The saturation field of the extended Hubbard model of polydendralene

An infinite chain of C2H2 units is modelled by one π orbital on each of the sites A, B (carbon). Each cell's bonds, with the far end's cell offset in brackets, are of two types:
  α: A–B, with t = 2.6
  β: A–A(1), with t = 2.2
Coordination numbers are 3 for A, and 1 for B.

  H = Σ_bonds [−t T_ij + V q_i q_j] + Σ_sites (U/2) q_i²,

with T_ij = Σ_σ (c†_iσ c_jσ + h.c.) and q_i = n_i − 1. Here V = 1 and U = 5. Energies are in eV. There is n = 1 electron per site. A field adds −ω times the total Sᶻ. What is the least ω = ω_c at which the state with all spins up is a ground state?

Bounds are rounded outwards (lower ones down, upper ones up), and Lanczos's values of Δ up. Percentages come from the printed bounds.

A lower bound on ω_c. The polarized state cannot hop, and is an eigenstate of H with energy 0 per site. If one flipped spin changes H by Δ, a dilute gas of them wins for ω < −Δ. Apply 3 S⁻_A − S⁻_B, summed over the cells R with phase exp(ikR) at k = π. Lanczos's recursion from this state has the diagonal elements 0, 4, ≈4.9984, ≈4.9090, ≈4.8857 and squared couplings 56.48, ≈35.128, ≈33.230, ≈25.682. Numbers marked ≈ are rounded from exact fractions, which the later steps use. Two vectors give Δ = 2 − √(4 + 56.48) ≤ −5.7768, and further ones −6.9984, −7.3417 and −7.4280.
A larger basis has every configuration, up to translation, that H reaches in a few steps from a flip within one site. With 92 of them, the lowest Δ is about −3.984 at k = 0, −4.190 at π/6, −4.827 at π/3, −5.752 at π/2, −6.647 at 2π/3, −7.267 at 5π/6 and −7.487 at π. At k = π the proved bounds are:
steps | configurations | ω_c is at least
1 | 6 | 5.7777
2 | 12 | 7.0252
3 | 20 | 7.3641
4 | 28 | 7.4512
6 | 44 | 7.4837
9 | 68 | 7.4870
12 | 92 | 7.4871
The flip can also fall apart. A hole at k = π changes H by at most −3.1058, and a distant down electron at k = 0 by at most −3.1058, so ω_c ≥ 6.2116, which is no better.

An upper bound. Spread the terms of one cell of H − ωSᶻ over equivalent places in a cluster operator h, or in several (I, II, …). The whole is then a positive sum of symmetric copies of these, so if all spins up is lowest in each, it is an exact ground state. The table has the least ω for which this was proved, with each type of term's total shared equally and with the shares optimized. In equal sharing, each of several clusters counts once for every symmetric copy that it has per cell. Sites are named by position, so B1 is site B of cell 1.
row | sites | bonds | equal weights | optimized | excess over 7.4871 | seconds
(a) | A0 B0; A0 A1 | 1α; 1β | 12.238 | 9.565 | 28% | 0.1
(b) | A0 B0 A1 | 1α 1β | 9.570 | 9.274 | 24% | 0.1
(c) | A0 B0 A1 B1 | 2α 1β | 9.129 | 9.129 | 22% | 0.1
(d) | A0 A1 B1 A2 | 1α 2β | 10.772 | 8.455 | 13% | 0.1
(e) | A0 B0 A1 B1 A2 | 2α 2β | 9.511 | 8.361 | 12% | 0.6
(f) | A0 B0 A1 B1 A2 B2 | 3α 2β | 9.018 | 8.298 | 11% | 0.9
(g) | A0 A1 B1 A2 B2 A3 | 2α 3β | 10.058 | 8.019 | 7.1% | 1
(h) | A0 B0 A1 B1 A2 B2 A3 | 3α 3β | 9.274 | 7.971 | 6.5% | 5

Row (a), with sites numbered from 1 as listed, has bonds α 12 in I and β 12 in II. At ω = 9.57, take
  h on I = −2.6 T_12 − 0.238 q_1² + 2.5 q_2² + q_1 q_2 − 2.334 Sᶻ_1 − 9.57 Sᶻ_2.
  h on II = −2.2 T_12 + 2.738(q_1² + q_2²)/2 + q_1 q_2 − 7.236(Sᶻ_1 + Sᶻ_2)/2.
All spins up has −5.952 and −3.618. With Sᶻ lower by ½, 1, 3/2, … the lowest levels exceed that by about 0.001, 0.002, 7.42, 11.90 on I; 0.98, 0.002, 4.60, 7.24 on II. So ω_c ≤ 9.57. The table's 9.565 has a separate certificate, not shown, with less rounded coefficients.

Row (b) has bonds α 12, β 13. At ω = 9.28, take
  h = −2.6 T_12 − 2.2 T_13 + 2.605 q_1² − 0.105 q_3² + 2.5 q_2² + q_1 q_2 + q_1 q_3 − 5.503 Sᶻ_1 − 3.777 Sᶻ_3 − 9.28 Sᶻ_2.
All spins up has −9.28. The levels exceed that by about 0.52, 0.004, 3.64, 6.53, 13.91, 18.56. So ω_c ≤ 9.28. The table's 9.274 has a separate certificate.

Row (f) has bonds α 12 34 56, β 13 35. At ω = 8.3, take
  h = −2.581(T_12 + T_56)/2 − 0.019 T_34 − 2.2(T_13 + T_35)/2 + 0.744(q_1² + q_5²)/2 + 1.756 q_3² + 2.198(q_2² + q_6²)/2 + 0.302 q_4² − 0.954(q_1 q_2 + q_5 q_6)/2 + 1.954 q_3 q_4 + (q_1 q_3 + q_3 q_5)/2 − 5.05(Sᶻ_1 + Sᶻ_5)/2 − 3.25 Sᶻ_3 − 8.237(Sᶻ_2 + Sᶻ_6)/2 − 0.063 Sᶻ_4.
All spins up has −8.3. The levels exceed that by about 0.28, 0.0007, 0.001, 0.07, 0.81, 1.30, 3.77, 5.31, 8.23, 10.63, 13.90, 16.60. So ω_c ≤ 8.3. The table's 8.298 has a separate certificate.

Row (g) has bonds α 23 45, β 12 24 46. At ω = 8.02, take
  h = −2.6(T_23 + T_45)/2 − 0.732(T_12 + T_46)/2 − 1.468 T_24 + 0.055(q_1² + q_6²)/2 + 2.445(q_2² + q_4²)/2 + 2.5(q_3² + q_5²)/2 + (q_2 q_3 + q_4 q_5)/2 + 0.892(q_1 q_2 + q_4 q_6)/2 + 0.108 q_2 q_4 − 1.016(Sᶻ_1 + Sᶻ_6)/2 − 7.004(Sᶻ_2 + Sᶻ_4)/2 − 8.02(Sᶻ_3 + Sᶻ_5)/2.
All spins up has −8.02. The levels exceed that by about 0.12, 0.0004, 0.20, 0.38, 0.96, 1.36, 3.28, 4.21, 7.27, 9.24, 13.19, 16.04. So ω_c ≤ 8.02. The table's 8.019 has a separate certificate.

Row (h) is best, and equal weights reach only 9.018. Result: 7.4871 ≤ ω_c ≤ 7.971 eV. So no larger complex can lie more than 0.4839 per flip below the best of the trial states. The upper bound comes from row (h), by a separate certificate that is not shown.